Kambe's coupling scheme for a Heisenberg magnet on a trigonal bipyramid

Site i has spin sᵢ and spin vector Sᵢ (ħ = 1). Find the lowest eigenvalue E₀, and the fields h at which the magnetization jumps when −hΣᵢ Sᵢᶻ is added, for
  (a) H = −S₁·S₂ − S₁·S₃ − S₁·S₄ + 3S₁·S₅ − S₂·S₃ − S₂·S₄ + 3S₂·S₅ + 3S₃·S₅ + 3S₄·S₅, with all spins 1
  (b) H = 5S₁·S₂ − S₁·S₃ − S₁·S₄ + S₁·S₅ − S₂·S₃ − S₂·S₄ + S₂·S₅ + S₃·S₅ + S₄·S₅, with all spins 1/2
  (c) H = −2S₁·S₂ + S₁·S₃ + S₁·S₄ + S₁·S₅ + S₂·S₃ + S₂·S₄ + S₂·S₅ + S₃·S₅ + S₄·S₅, with spin 1/2 on sites 1, 2 and 5; 1 on sites 3 and 4
  (d) H = 4S₁·S₂ + S₁·S₃ + S₁·S₄ + 3S₁·S₅ + S₂·S₃ + S₂·S₄ + 3S₂·S₅ + 3S₃·S₅ + 3S₄·S₅, with all spins 1/2

(a) Let A = S₁ + S₂, B = S₃ + S₄, C = A + B, S = C + S₅. Then
  H = −S₁·S₂ − A·B + 3C·S₅ = (1/2)B² − 2C² + (3/2)S² − 1.
These squares commute, a group of spin p has the square p(p + 1), and only the triangle rule ties their spins. For each spin of each group, keep the least sum of the terms within it, with the spins of its two parts that reach it:
  For A, spin 0 gives 0; 1 gives 0; 2 gives 0
  For B, spin 0 gives 0; 1 gives 1; 2 gives 3
  For C, spin 0 from (0, 0) gives 0; 1 from (1, 0) gives −4; 2 from (2, 0) gives −12; 3 from (2, 1) gives 1 − 24 = −23; 4 from (2, 2) gives 3 − 40 = −37
  For S, spin 0 from (1, 1) gives −4; 1 from (2, 1) gives −12 + 3 = −9; 2 from (3, 1) gives −23 + 9 = −14; 3 from (4, 1) gives −37 + 18 = −19; 4 from (4, 1) gives −37 + 30 = −7; 5 from (4, 1) gives −37 + 45 = 8

So E₀ = −19 − 1 = −20, at total spin 3. Minimizing each square separately would give −41, 105% too low. The slopes of the lower convex hull of the last line are the fields: the magnetization jumps to 4 at h = 12 and to 5 at h = 15.

(b) With the same groups,
  H = 5S₁·S₂ − A·B + C·S₅ = 3A² + (1/2)B² − C² + (1/2)S² − 33/8.
The least partial sums are
  For A, spin 0 gives 0; 1 gives 6
  For B, spin 0 gives 0; 1 gives 1
  For C, spin 0 from (0, 0) gives 0; 1 from (0, 1) gives 1 − 2 = −1; 2 from (1, 1) gives 6 + 1 − 6 = 1
  For S, spin 1/2 from (1, 1/2) gives −1 + 3/8 = −5/8; 3/2 from (1, 1/2) gives −1 + 15/8 = 7/8; 5/2 from (2, 1/2) gives 1 + 35/8 = 43/8

So E₀ = −5/8 − 33/8 = −19/4, at total spin 1/2. Minimizing each square separately would give −39/4, 105% too low. The magnetization jumps to 3/2 at h = 3/2 and to 5/2 at h = 9/2.

(c) With the same groups,
  H = −2S₁·S₂ + A·B + C·S₅ = −(3/2)A² − (1/2)B² + (1/2)S² + 9/8.
The least partial sums are
  For A, spin 0 gives 0; 1 gives −3
  For B, spin 0 gives 0; 1 gives −1; 2 gives −3
  For C, spin 0 from (1, 1) gives −3 − 1 = −4; 1 from (1, 2) gives −3 − 3 = −6; 2 from (1, 2) gives −3 − 3 = −6; 3 from (1, 2) gives −3 − 3 = −6
  For S, spin 1/2 from (1, 1/2) gives −6 + 3/8 = −45/8; 3/2 from (1, 1/2) gives −6 + 15/8 = −33/8; 5/2 from (2, 1/2) gives −6 + 35/8 = −13/8; 7/2 from (3, 1/2) gives −6 + 63/8 = 15/8

So E₀ = −45/8 + 9/8 = −9/2, at total spin 1/2. Every square is at its own optimum. The magnetization jumps to 3/2 at h = 3/2, to 5/2 at h = 5/2 and to 7/2 at h = 7/2.

(d) With the same groups,
  H = 4S₁·S₂ + A·B + 3C·S₅ = (3/2)A² − (1/2)B² − C² + (3/2)S² − 33/8.
The least partial sums are
  For A, spin 0 gives 0; 1 gives 3
  For B, spin 0 gives 0; 1 gives −1
  For C, spin 0 from (0, 0) gives 0; 1 from (0, 1) gives −1 − 2 = −3; 2 from (1, 1) gives 3 − 1 − 6 = −4
  For S, spin 1/2 from (1, 1/2) gives −3 + 9/8 = −15/8; 3/2 from (2, 1/2) gives −4 + 45/8 = 13/8; 5/2 from (2, 1/2) gives −4 + 105/8 = 73/8

So E₀ = −15/8 − 33/8 = −6, at total spin 1/2. Minimizing each square separately would give −10, 67% too low. The magnetization jumps to 3/2 at h = 7/2 and to 5/2 at h = 15/2.